Anticommuting sets for a multi-spin Ising model in a transverse field on an infinite decorated chain of three sites per cell

Each site has a spin ½ with Pauli matrices X, Y, Z, and a string is a product of these. H is the sum of h over all shifts of the site numbers by multiples of 3. Enclose the ground-state energy per cell, e₀, for
  (a) h = 3Z₁Z₂Z₅Z₆ − Z₂Z₃Z₆ − 2X₁ − 2X₂ − 2X₃
  (b) h = 3Z₁Z₂Z₅Z₆ + 3Z₂Z₃Z₆ − 3X₁ − X₂ − 3X₃
  (c) h = −2Z₁Z₂Z₅Z₆ − 2Z₂Z₃Z₆ − X₁ − 5X₂ − X₃

Bounds are rounded outwards (lower ones down, upper ones up). Percentages come from the rounded numbers as printed.

(a) Giving each term its own lowest eigenvalue, e₀ ≥ −10. After averaging the state over shifts, a string and its shifts have the same mean. These terms anticommute:
  Z₁Z₂Z₅Z₆ with X₁, X₂, X₅, X₆
  Z₂Z₃Z₆ with X₂, X₃, X₆
A sum Σ aP of mutually anticommuting strings squares to Σ a², so it is at least −√(Σ a²). Splitting the terms into such groups,
  −2X₂ − Z₂Z₃Z₆ ≥ −√(4 + 1) = −√5
  −2X₆ + 3Z₁Z₂Z₅Z₆ ≥ −√(4 + 9) = −√13
  −2X₁ ≥ −2
and e₀ ≥ −2 − √5 − √13 ≥ −7.8417.

Putting a = ⟨P⟩ gives Σ⟨P⟩² ≤ 1 on any such set. These inequalities can be added with weights, even where the sets overlap. The weighted sets
  3 × {Z₂Z₃Z₆, X₂}
  4 × {Z₁Z₂Z₅Z₆, X₁}
  1 × {Z₁Z₂Z₅Z₆, X₂}
  4 × {Z₁Z₂Z₅Z₆, X₆}
add up to 9⟨Z₁Z₂Z₅Z₆⟩² + 3⟨Z₂Z₃Z₆⟩² + 4⟨X₁⟩² + 4⟨X₂⟩² + 4⟨X₃⟩² ≤ 12. By Cauchy–Schwarz, with each squared coupling divided by its coefficient in that sum,
  ⟨h⟩² ≤ 12·(9/9 + 1/3 + 4/4 + 4/4 + 4/4) = 52,
so e₀ ≥ −2√13 ≥ −7.2112.

For an upper bound, start from the state with X₁ = X₂ = X₃ = 1, repeated every three sites. With c = cos θ and s = sin θ, U = exp(iθG/2) has U†PU = cP + i·sPG if P anticommutes with G. Apply U, with all its repeats, for
  G = Z₁Z₂Z₅Y₆, c₁ = 12/13, s₁ = −5/13
Only products of the fixed strings have nonzero means in the starting state, so ⟨Z₁Z₂Z₅Z₆⟩ = s₁ = −5/13, ⟨Z₂Z₃Z₆⟩ = 0, ⟨X₁⟩ = ⟨X₃⟩ = c₁ = 12/13, ⟨X₂⟩ = c₁² = 144/169. This gives ⟨h⟩ = 3·(−5/13) − 2·(12/13) − 2·(144/169) − 2·(12/13) = −1107/169 ≤ −6.5502.

Hence −7.2112 ≤ e₀ ≤ −6.5502, a gap of 10% of the trial energy's depth below the spectrum's mean (at 0). A ring of 12 sites gives −6.659 (uncertified).

(b) Term by term, e₀ ≥ −13. Grouping the terms,
  −3X₁ + 3Z₁Z₂Z₅Z₆ ≥ −√(9 + 9) = −3√2
  −3X₃ + 3Z₂Z₃Z₆ ≥ −√(9 + 9) = −3√2
  −X₂ ≥ −1
and e₀ ≥ −1 − 6√2 ≥ −9.4853.

The weighted sets
  2 × {Z₂Z₃Z₆, X₂}
  5 × {Z₂Z₃Z₆, X₃}
  6 × {Z₁Z₂Z₅Z₆, X₁}
  1 × {Z₁Z₂Z₅Z₆, X₆}
add up to 7⟨Z₁Z₂Z₅Z₆⟩² + 7⟨Z₂Z₃Z₆⟩² + 6⟨X₁⟩² + 2⟨X₂⟩² + 6⟨X₃⟩² ≤ 14. By Cauchy–Schwarz,
  ⟨h⟩² ≤ 14·(9/7 + 9/7 + 9/6 + 1/2 + 9/6) = 85,
so e₀ ≥ −√85 ≥ −9.2196.

For an upper bound, start from the state with X₁ = X₂ = X₃ = 1, repeated every three sites. Apply U, with all its repeats, in turn for
  G = Y₂Z₃Z₆, c₁ = 12/13, s₁ = −5/13
  G = Y₁Z₂Z₅Z₆, c₂ = 12/13, s₂ = −5/13
Then ⟨Z₁Z₂Z₅Z₆⟩ = s₂ = −5/13, ⟨Z₂Z₃Z₆⟩ = s₁ = −5/13, ⟨X₁⟩ = c₂ = 12/13, ⟨X₂⟩ = c₁c₂² = 1728/2197, ⟨X₃⟩ = c₁²c₂ = 1728/2197. This gives ⟨h⟩ = 3·(−5/13) + 3·(−5/13) − 3·(12/13) − 1728/2197 − 3·(1728/2197) ≤ −8.2230.

Hence −9.2196 ≤ e₀ ≤ −8.2230, a gap of 12% of the trial energy's depth below the spectrum's mean (at 0). A ring of 12 sites gives −8.349.

(c) Term by term, e₀ ≥ −11. Grouping the terms,
  −5X₂ − 2Z₂Z₃Z₆ ≥ −√(25 + 4) = −√29
  −X₆ − 2Z₁Z₂Z₅Z₆ ≥ −√(1 + 4) = −√5
  −X₁ ≥ −1
and e₀ ≥ −1 − √5 − √29 ≥ −8.6213.

The weighted sets
  7 × {Z₂Z₃Z₆, X₂}
  2 × {Z₁Z₂Z₅Z₆, X₁}
  3 × {Z₁Z₂Z₅Z₆, X₂}
  2 × {Z₁Z₂Z₅Z₆, X₆}
add up to 7⟨Z₁Z₂Z₅Z₆⟩² + 7⟨Z₂Z₃Z₆⟩² + 2⟨X₁⟩² + 10⟨X₂⟩² + 2⟨X₃⟩² ≤ 14. By Cauchy–Schwarz,
  ⟨h⟩² ≤ 14·(4/7 + 4/7 + 1/2 + 25/10 + 1/2) = 65,
so e₀ ≥ −√65 ≥ −8.0623.

For an upper bound, start from the state with X₁ = X₂ = X₃ = 1, repeated every three sites. Apply U, with all its repeats, in turn for
  G = Y₂Z₃Z₆, c₁ = 24/25, s₁ = 7/25
  G = Y₁Z₂Z₅Z₆, c₂ = 40/41, s₂ = 9/41
Then ⟨Z₁Z₂Z₅Z₆⟩ = s₂ = 9/41, ⟨Z₂Z₃Z₆⟩ = s₁ = 7/25, ⟨X₁⟩ = c₂ = 40/41, ⟨X₂⟩ = c₁c₂² = 1536/1681, ⟨X₃⟩ = c₁²c₂ = 4608/5125. This gives ⟨h⟩ = −2·(9/41) − 2·(7/25) − 40/41 − 5·(1536/1681) − 4608/5125 ≤ −7.4424.

Hence −8.0623 ≤ e₀ ≤ −7.4424, a gap of 8.3% of the trial energy's depth below the spectrum's mean (at 0). A ring of 12 sites gives −7.471.